Ground state of 23 particles with the Coulomb repulsion 1/r on a prolate spheroid

23 identical classical particles lie on the spheroid ρ² + (z/3)² = 1 (ρ is the distance from the z axis). Each of the 253 pairs adds v = 1/r, with r the straight-line distance. Enclose the lowest energy E₀ over all configurations.

Bounds are rounded outwards (lower ones down, upper ones up). Gaps come from the printed bounds.

The tangent in r² at r = 4.34 gives v ≥ 0.34562 − 0.0061165r² (rounded outwards). All points lie in a ball of squared radius 9, so Σ_pairs r² ≤ 4761, and E₀ ≥ 58.3. A regular 23-gon at ρ = 1 has the distances 0.272, 0.54, 0.797, 1.039, 1.262, 1.462, 1.634, 1.776, 1.885, 1.958, 1.995. Unrounded, they give v = 3.67, 1.85, 1.26, 0.962, 0.792, 0.684, 0.612, 0.563, 0.531, 0.511, 0.501, so E₀ ≤ 275.

The best of 600 numerical descents (point group C2), with its particles grouped by place on the meridian, and with distances and energies from the unrounded positions:
particles | ρ | z | azimuths φ (°) | nearest r | Σv within
1 | 0.035 | 2.998 | 210 | 0.727 | 0
3 | 0.53 to 0.6 | 2.4 to 2.54 | 0 122 244 | 0.73 to 0.83 | 3.05
3 | 0.82 to 0.84 | 1.61 to 1.7 | 57 177 314 | 1.09 to 1.11 | 2.10
3 | 0.95 to 0.97 | 0.68 to 0.95 | 9 113 247 | 1.19 to 1.26 | 1.81
3 | 0.999 | −0.2 to 0.2 | 66 181 303 | 1.27 | 1.71
3 | 0.95 to 0.97 | −0.95 to −0.68 | 0 134 238 | 1.19 to 1.26 | 1.81
3 | 0.82 to 0.84 | −1.7 to −1.61 | 69 190 293 | 1.09 to 1.11 | 2.10
3 | 0.53 to 0.6 | −2.54 to −2.4 | 3 125 247 | 0.73 to 0.83 | 3.05
1 | 0.035 | −2.998 | 37 | 0.727 | 0
Pairs between rows add 108.90. The total, verified and rounded up, gives E₀ ≤ 124.53.

Let K(x, x′) = Σ_m K_m(s, s′) cos m(φ − φ′), s being the place on the meridian. If each K_m is a positive semidefinite form in a few functions of s, then Σ_ij K, with i = j included, is a sum of squares. Subtracting it and sharing the one-body terms among the pairs gives E₀ ≥ 253 min [v − 2K(x, x′) + W(x) + W(x′)] with W = −K(x, x)/22. With functions adapted to the trial configuration above, a semidefinite program picks K at sampled positions, and the minimum is then bounded rigorously on small cells that cover all positions. Its dual, the relaxed optimum, is a pair distribution that no configuration need have. The table gives its (uncertified) particle count and mean z in zones cut midway between the rows above. Gaps are relative to 23a|v′(a)| = 21.1, with a = 1.09 the median nearest distance.
functions for m = 0, 1, … | relaxed optimum | lower bound | gap | seconds
6 3 1 | 3.67 at 2.98, 0.49 at 2.47, 2.87 at 1.73, 4.02 at 0.75, 0.87 at 0.04, 3.95 at −0.73, 2.99 at −1.72, 0.45 at −2.48, 3.69 at −2.98 | 113.1 | 54% | 4.8
8 6 3 | 2.44 at 3, 2.36 at 2.17, 3.25 at 1.52, 2.65 at 0.53, 1.47 at 0.02, 2.8 at −0.54, 3.21 at −1.52, 2.37 at −2.18, 2.45 at −3 | 120.33 | 20% | 7.6
11 9 7 4 1 | 1.55 at 2.99, 3.01 at 2.3, 2.35 at 1.63, 3.12 at 0.85, 2.88 at 0.01, 3.12 at −0.83, 2.4 at −1.62, 3.02 at −2.3, 1.55 at −2.99 | 123.85 | 3.2% | 8.1
13 12 11 9 7 5 2 | 1.25 at 3, 2.95 at 2.39, 2.76 at 1.63, 2.7 at 0.92, 3.68 at ≈0, 2.73 at −0.92, 2.71 at −1.63, 2.98 at −2.39, 1.24 at −3 | 124.21 | 1.5% | 18
13 12 12 12 11 8 6 3 | 1.24 at 3, 2.94 at 2.39, 2.75 at 1.64, 2.75 at 0.92, 3.6 at ≈0, 2.83 at −0.92, 2.67 at −1.64, 2.98 at −2.39, 1.24 at −3 | 124.21 | 1.5% | 11

Of the best kernel's gap of 0.32 (with shares from unrounded values), 24% is the trial's Σ_ij K, led by m = 0 (16%) and m = 3 (3%). Passing from sampled positions to whole cells loses 25%, and the rest is pairs above the minimum.

The number n of particles with |z| < 3 cos(3π/8) ≈ 1.148 is 9 in the trial and 8.36 in the best kernel's relaxed optimum. Adding up the table's zones by their means would give 9.18, but the cut runs through a zone. Once n is fixed, pairs with two, one or no particles there can have separate minima. For n = 9 a new kernel gives 36 × 0.49108 + 126 × 0.49107 + 91 × 0.4909 ≥ 124.22. One more kernel is made for n = 0 to 8 together and one for n = 10 to 23 together (26 s in all), and each n takes the best bound from any kernel, the earlier ones included:
n | E, at least
0 to 2 | 124.21
3 to 9 | 124.22
10 | 124.23
11 to 12 | 124.24
13 | 124.25
14 | 124.26
15 to 16 | 124.27
17 | 124.28
18 to 20 | 124.29
21 to 23 | 124.30
No value of n is ruled out. In all, 124.21 ≤ E₀ ≤ 124.53, a gap of 1.5% against the tangent's 314%.